A one-dimensional complex ABCD with contact forces

The real line holds one particle A of mass 3 and charge −1, one particle B of mass 5 and charge −1, one particle C of mass 1 and charge 1 and one particle D of mass 5 and charge 1. H = Σpᵢ²/2mᵢ + Σgᵢⱼδ(xᵢ − xⱼ) over six pairs (ħ = 1), with the charges' products g(AB) = 1, g(AC) = −1, g(AD) = −1, g(BC) = −1, g(BD) = −1 and g(CD) = 1. Is ABCD stable, and where is the bottom E of its spectrum?

Decimal bounds, including those on the margin of stability, are rounded outwards (lower ones down, upper ones up). Percentages come from the printed bounds.

A pair of reduced mass μ has the cusp exp(−κ|x|), with κ = −μg: κ(AB) = −1 × 15/8 = −15/8, κ(AC) = 1 × 3/4 = 3/4, κ(AD) = 1 × 15/8 = 15/8, κ(BC) = 1 × 5/6 = 5/6, κ(BD) = 1 × 5/2 = 5/2 and κ(CD) = −1 × 5/6 = −5/6. So AC is bound at −½ × 3/4 × 1 = −3/8, AD is bound at −½ × 15/8 × 1 = −15/16, BC is bound at −½ × 5/6 × 1 = −5/12 and BD is bound at −½ × 5/2 × 1 = −5/4.

Hall–Post: the internal kinetic energy is the sum of the pairs' relative ones with weights (mᵢ + mⱼ)/14, and each weight divides that pair's energy. Dropping the AB and CD repulsion leaves E ≥ −(3/8)/(2/7) − (15/16)/(4/7) − (5/12)/(3/7) − (5/4)/(5/7) = −3269/576 ≥ −5.6754.

Barta: E is at least the least Hψ/ψ of any positive ψ. The product ψ of the six cusps cancels every δ, and decays in each gap at the rate a = Σκ of the pairs spanning it. With vᵢ = −∂ᵢ ln ψ/mᵢ, the twelve orderings up to reflection have
ordering | a | v | Hψ/ψ = −Σ½mv²
ABCD | 3/4, 143/24, 85/24 | −1/4, −25/24, 29/12, 17/24 | −4021/576
ABDC | 3/4, 143/24, 3/4 | −1/4, −25/24, 25/24, 3/4 | −3341/576
ACBD | 3/4, 0, 85/24 | −1/4, 3/4, −17/24, 17/24 | −1661/576
ACDB | 3/4, 0, 35/24 | −1/4, 3/4, −7/24, 7/24 | −461/576
ADBC | 3/4, 13/24, 3/4 | −1/4, 1/24, −1/24, 3/4 | −221/576
ADCB | 3/4, 13/24, 35/24 | −1/4, 1/24, −11/12, 7/24 | −421/576
BACD | 35/24, 143/24, 85/24 | −7/24, −3/2, 29/12, 17/24 | −4471/576
BADC | 35/24, 143/24, 3/4 | −7/24, −3/2, 25/24, 3/4 | −3791/576
BCAD | 35/24, 13/24, 85/24 | −7/24, 11/12, −1, 17/24 | −1951/576
BDAC | 35/24, 0, 3/4 | −7/24, 7/24, −1/4, 3/4 | −461/576
CABD | 3/4, 0, 85/24 | −3/4, 1/4, −17/24, 17/24 | −1661/576
CBAD | 3/4, 13/24, 85/24 | −3/4, 1/24, −1, 17/24 | −1751/576
The least value, in BACD, proves E ≥ −4471/576 ≥ −7.7622. The rate between AC and BD is 0, so ψ is not normalizable and is no trial state.

The v need not be a gradient. Squaring ∂ᵢ + mᵢvᵢ proves E ≥ −max Σ½mv² whenever the separation speeds of two neighbours, before and after their exchange, add up to at least −2g: −2 for AB, 2 for AC, 2 for AD, 2 for BC, 2 for BD and −2 for CD. The optimum rounds to this, with v reversed and negated in mirror images.
ordering | v | Σ½mv²
ABCD | 0, −0.5, 1.82, 0.13 | 2.32345
ABDC | 0, −0.71, 0.64, 0.33 | 2.3387
ACBD | −0.74, 0.04, −0.28, 0.72 | 2.3142
ACDB | −0.69, 0.74, −0.37, 0.63 | 2.32245
ADBC | −0.83, −0.19, 0.46, 1.15 | 2.31385
ADCB | −0.9, 0.14, −0.75, 0.56 | 2.32925
BACD | 0, −0.74, 1.72, 0.1 | 2.3256
BADC | 0, −1, 0.57, 0.19 | 2.3303
BCAD | −0.61, 0.21, −0.25, 0.71 | 2.3063
BDAC | −0.68, 0.13, 0.56, 1.13 | 2.3071
CABD | −0.92, 0.3, −0.6, 0.59 | 2.32845
CBAD | −0.98, 0.2, −0.85, 0.51 | 2.3142
In CABD, for instance, CA has 1.22 + 0.78 = 2 with ACBD, AB has −0.9 − 1.05 = −1.95 with CBAD and BD has 1.19 + 0.81 = 2 with CADB. Hence E ≥ −2.3387.

For an upper bound, let the rate in a gap depend freely on the two groups that it separates: a = 1.6 for A–BCD, 2.5 for B–ACD, 0.94 for C–ABD, 3.3 for D–ABC, 5.1 for AB–CD, 1.1 for AC–BD and 1.8 for AD–BC.
ordering | probability | v | Σ½mv² | contacts Σga
ABCD | 0.0176 | −8/15, −0.7, 1.8, 0.66 | 4.361 | 1.6 − 5.1 + 3.3 = −0.2
ABDC | 0.0618 | −8/15, −0.7, 0.832, 0.94 | 3.824 | 1.6 − 5.1 + 0.94 = −2.56
ACBD | 0.0816 | −8/15, 0.5, −0.44, 0.66 | 2.125 | −1.6 − 1.1 − 3.3 = −6
ACDB | 0.1078 | −8/15, 0.5, −0.28, 0.5 | 1.373 | −1.6 + 1.1 − 2.5 = −3
ADBC | 0.1752 | −8/15, −0.04, 0.172, 0.94 | 0.9464 | −1.6 − 1.8 − 0.94 = −4.34
ADCB | 0.0659 | −8/15, −0.04, −0.7, 0.5 | 1.301 | −1.6 + 1.8 − 2.5 = −2.3
BACD | 0.0113 | −0.5, −13/15, 1.8, 0.66 | 4.461 | 2.5 − 5.1 + 3.3 = 0.7
BADC | 0.0396 | −0.5, −13/15, 0.832, 0.94 | 3.924 | 2.5 − 5.1 + 0.94 = −1.66
BCAD | 0.0319 | −0.5, 0.7, −0.5, 0.66 | 2.334 | −2.5 − 1.8 − 3.3 = −7.6
BDAC | 0.1834 | −0.5, 0.28, 4/75, 0.94 | 1.267 | −2.5 − 1.1 − 0.94 = −4.54
CABD | 0.1390 | −0.94, −4/75, −0.44, 0.66 | 2.019 | −0.94 + 1.1 − 3.3 = −3.14
CBAD | 0.0849 | −0.94, −0.172, −0.5, 0.66 | 1.980 | −0.94 + 1.8 − 3.3 = −2.44
The unrounded entries give E ≤ −1.8163, and sums of 3, 8 and 24 such functions give −1.8628, −1.9019 and −1.9288 (1.3 s).

Against E ≤ −1.9288, relative gaps are 194% for Hall–Post, 302% for Barta and 20% for the unrounded v, whose bound is −2.3217 (30 ms). Dropping the AB repulsion lowers that to −2.873. Dropping the CD repulsion lowers that to −2.894. Uncertified, the optimum's multipliers (and the trial state) give probability 0.124 (0.173) to BDAC, 0.107 (0.164) to ADBC and 0.144 (0.127) to CABD, the trial state's three likeliest orderings, while ⟨δ⟩ is under 0.01 (0.47) for AB, 0.73 (0.71) for AC, 1.47 (1.28) for AD, 0.71 (0.67) for BC, 2.02 (2.07) for BD and 0.29 (0.42) for CD.

The same bound on the fragments gives thresholds of at least −1.8644 for C + ABD, −13/8 for AC + BD, at least −1.3559 for A + BCD, −65/48 for AD + BC, at least −1.1064 for B + ACD, at least −0.9035 for D + ABC and 0 for AB + CD. So ABCD is stable, by at least 0.0644, or about 3.3% of |E|.